Pair creation of bosons on an open chain of five sites

The a are boson annihilation operators. Enclose the lowest eigenvalue E₀ of
  (a) H = 4a₁†a₁ + 8a₂†a₂ + 5a₃†a₃ + 8a₄†a₄ + 4a₅†a₅ + (a₁a₂ + 2a₂a₃ + 2a₃a₄ + a₄a₅ + h.c.)
  (b) H = 5a₁†a₁ + 10a₂†a₂ + 5a₃†a₃ + 10a₄†a₄ + 10a₅†a₅ + (a₁a₂ + a₂a₃ + 3a₃a₄ + 2a₄a₅ + h.c.)
  (c) H = 16a₁†a₁ + 16a₂†a₂ + 16a₃†a₃ + 16a₄†a₄ + 16a₅†a₅ + (3a₁a₂ + 4a₂a₃ + 4a₃a₄ + 3a₄a₅ + h.c.)
  (d) H = 8a₁†a₁ + 8a₂†a₂ + 8a₃†a₃ + 4a₄†a₄ + 8a₅†a₅ + (2a₁a₂ + a₂a₃ + 2a₃a₄ + 2a₄a₅ + h.c.)

Bounds are rounded outwards (lower ones down, upper ones up). Percentages come from the rounded numbers as printed.

(a) Write |A|² for A†A, and share each pair term between the squares of its two sites:
  |6a₁ + a₂†|² = 1 + 36a₁†a₁ + a₂†a₂ + (6a₁a₂ + h.c.)
  |a₁† + 14a₂ + 3a₃†|² = 10 + a₁†a₁ + 196a₂†a₂ + 9a₃†a₃ + (14a₁a₂ + 3a₃†a₁ + 42a₂a₃ + h.c.)
  |a₂† + 8a₃ + a₄†|² = 2 + a₂†a₂ + 64a₃†a₃ + a₄†a₄ + (8a₂a₃ + a₄†a₂ + 8a₃a₄ + h.c.)
  |3a₃† + 14a₄ + a₅†|² = 10 + 9a₃†a₃ + 196a₄†a₄ + a₅†a₅ + (42a₃a₄ + 3a₅†a₃ + 14a₄a₅ + h.c.)
  |a₄† + 6a₅|² = 1 + a₄†a₄ + 36a₅†a₅ + (6a₄a₅ + h.c.)
Subtracting these from H with weights 1/12, 1/28, 1/16, 1/28, 1/12 leaves R, where
  336R = −338 + 324a₁†a₁ + 287a₂†a₂ + 120a₃†a₃ + 287a₄†a₄ + 324a₅†a₅ − (36a₃†a₁ + 21a₄†a₂ + 36a₅†a₃ + h.c.).
Its quadratic part is diagonally dominant, hence nonnegative, so E₀ ≥ −169/168 ≥ −1.0060.

For an upper bound, take (13 − a₁†a₂† − 2a₂†a₃† − 2a₃†a₄† − a₄†a₅†)|0⟩. With amplitudes v₀ and vᵢⱼ, pair couplings g and frequencies ω, the energy is 2v₀Σ gᵢⱼvᵢⱼ + Σ (ωᵢ + ωⱼ)vᵢⱼ² over the squared norm. So ⟨H⟩ = [26·(−10) + 12 + 13·4 + 13·4 + 12]/179 = −132/179 ≤ −0.7374.

Hence −1.0060 ≤ E₀ ≤ −0.7374, a gap of 36% of the trial energy's depth below the vacuum (at 0). Numerically (uncertified) E₀ ≈ −0.8253, so the lower bound has 67% of the slack.

(b) Take
  |8a₁ + a₂†|² = 1 + 64a₁†a₁ + a₂†a₂ + (8a₁a₂ + h.c.)
  |a₁† + 18a₂ + a₃†|² = 2 + a₁†a₁ + 324a₂†a₂ + a₃†a₃ + (18a₁a₂ + a₃†a₁ + 18a₂a₃ + h.c.)
  |a₂† + 8a₃ + 2a₄†|² = 5 + a₂†a₂ + 64a₃†a₃ + 4a₄†a₄ + (8a₂a₃ + 2a₄†a₂ + 16a₃a₄ + h.c.)
  |2a₃† + 9a₄ + a₅†|² = 5 + 4a₃†a₃ + 81a₄†a₄ + a₅†a₅ + (18a₃a₄ + 2a₅†a₃ + 9a₄a₅ + h.c.)
  |a₄† + 9a₅|² = 1 + a₄†a₄ + 81a₅†a₅ + (9a₄a₅ + h.c.)
Subtracting these from H with weights 1/16, 1/36, 1/16, 1/9, 1/9 leaves R, where
  72R = −79 + 70a₁†a₁ + 63a₂†a₂ + 38a₃†a₃ + 46a₄†a₄ + 64a₅†a₅ − (2a₃†a₁ + 9a₄†a₂ + 16a₅†a₃ + h.c.).
Its quadratic part is diagonally dominant, hence nonnegative, so E₀ ≥ −79/72 ≥ −1.0973.

For an upper bound, take (15 − a₁†a₂† − a₂†a₃† − 3a₃†a₄† − a₄†a₅†)|0⟩. So ⟨H⟩ = [30·(−13) + 15 + 15 + 15·9 + 20]/237 = −205/237 ≤ −0.8649.

Hence −1.0973 ≤ E₀ ≤ −0.8649, a gap of 27% of the trial energy's depth below the vacuum (at 0). Numerically E₀ ≈ −0.9857, so the upper bound has 52% of the slack.

(c) Take
  |10a₁ + a₂†|² = 1 + 100a₁†a₁ + a₂†a₂ + (10a₁a₂ + h.c.)
  |3a₁† + 30a₂ + 4a₃†|² = 25 + 9a₁†a₁ + 900a₂†a₂ + 16a₃†a₃ + (90a₁a₂ + 12a₃†a₁ + 120a₂a₃ + h.c.)
  |2a₂† + 15a₃ + 2a₄†|² = 8 + 4a₂†a₂ + 225a₃†a₃ + 4a₄†a₄ + (30a₂a₃ + 4a₄†a₂ + 30a₃a₄ + h.c.)
  |4a₃† + 30a₄ + 3a₅†|² = 25 + 16a₃†a₃ + 900a₄†a₄ + 9a₅†a₅ + (120a₃a₄ + 12a₅†a₃ + 90a₄a₅ + h.c.)
  |a₄† + 10a₅|² = 1 + a₄†a₄ + 100a₅†a₅ + (10a₄a₅ + h.c.)
Subtracting these from H with weights 3/20, 1/60, 1/15, 1/60, 3/20 leaves R, where
  60R = −100 + 51a₁†a₁ + 35a₂†a₂ + 28a₃†a₃ + 35a₄†a₄ + 51a₅†a₅ − (12a₃†a₁ + 16a₄†a₂ + 12a₅†a₃ + h.c.).
Its quadratic part is diagonally dominant, hence nonnegative, so E₀ ≥ −5/3 ≥ −1.6667.

For an upper bound, take (9 − a₁†a₂† − a₂†a₃† − a₃†a₄† − a₄†a₅†)|0⟩. So ⟨H⟩ = [18·(−14) + 32 + 32 + 32 + 32]/85 = −124/85 ≤ −1.4588.

Hence −1.6667 ≤ E₀ ≤ −1.4588, a gap of 14% of the trial energy's depth below the vacuum (at 0). Numerically E₀ ≈ −1.6209, so the upper bound has 78% of the slack.

(d) Take
  |7a₁ + a₂†|² = 1 + 49a₁†a₁ + a₂†a₂ + (7a₁a₂ + h.c.)
  |2a₁† + 14a₂ + a₃†|² = 5 + 4a₁†a₁ + 196a₂†a₂ + a₃†a₃ + (28a₁a₂ + 2a₃†a₁ + 14a₂a₃ + h.c.)
  |a₂† + 14a₃ + 3a₄†|² = 10 + a₂†a₂ + 196a₃†a₃ + 9a₄†a₄ + (14a₂a₃ + 3a₄†a₂ + 42a₃a₄ + h.c.)
  |a₃† + 6a₄ + a₅†|² = 2 + a₃†a₃ + 36a₄†a₄ + a₅†a₅ + (6a₃a₄ + a₅†a₃ + 6a₄a₅ + h.c.)
  |3a₄† + 14a₅|² = 9 + 9a₄†a₄ + 196a₅†a₅ + (42a₄a₅ + h.c.)
Subtracting these from H with weights 1/7, 1/28, 1/28, 1/12, 1/28 leaves R, where
  84R = −98 + 72a₁†a₁ + 69a₂†a₂ + 74a₃†a₃ + 30a₄†a₄ + 77a₅†a₅ − (6a₃†a₁ + 9a₄†a₂ + 7a₅†a₃ + h.c.).
Its quadratic part is diagonally dominant, hence nonnegative, so E₀ ≥ −7/6 ≥ −1.1667.

For an upper bound, take (14 − 2a₁†a₂† − a₂†a₃† − 2a₃†a₄† − 2a₄†a₅†)|0⟩. So ⟨H⟩ = [28·(−13) + 16·4 + 16 + 12·4 + 12·4]/209 = −188/209 ≤ −0.8995.

Hence −1.1667 ≤ E₀ ≤ −0.8995, a gap of 30% of the trial energy's depth below the vacuum (at 0). Numerically E₀ ≈ −1.0312, so the lower bound has 51% of the slack.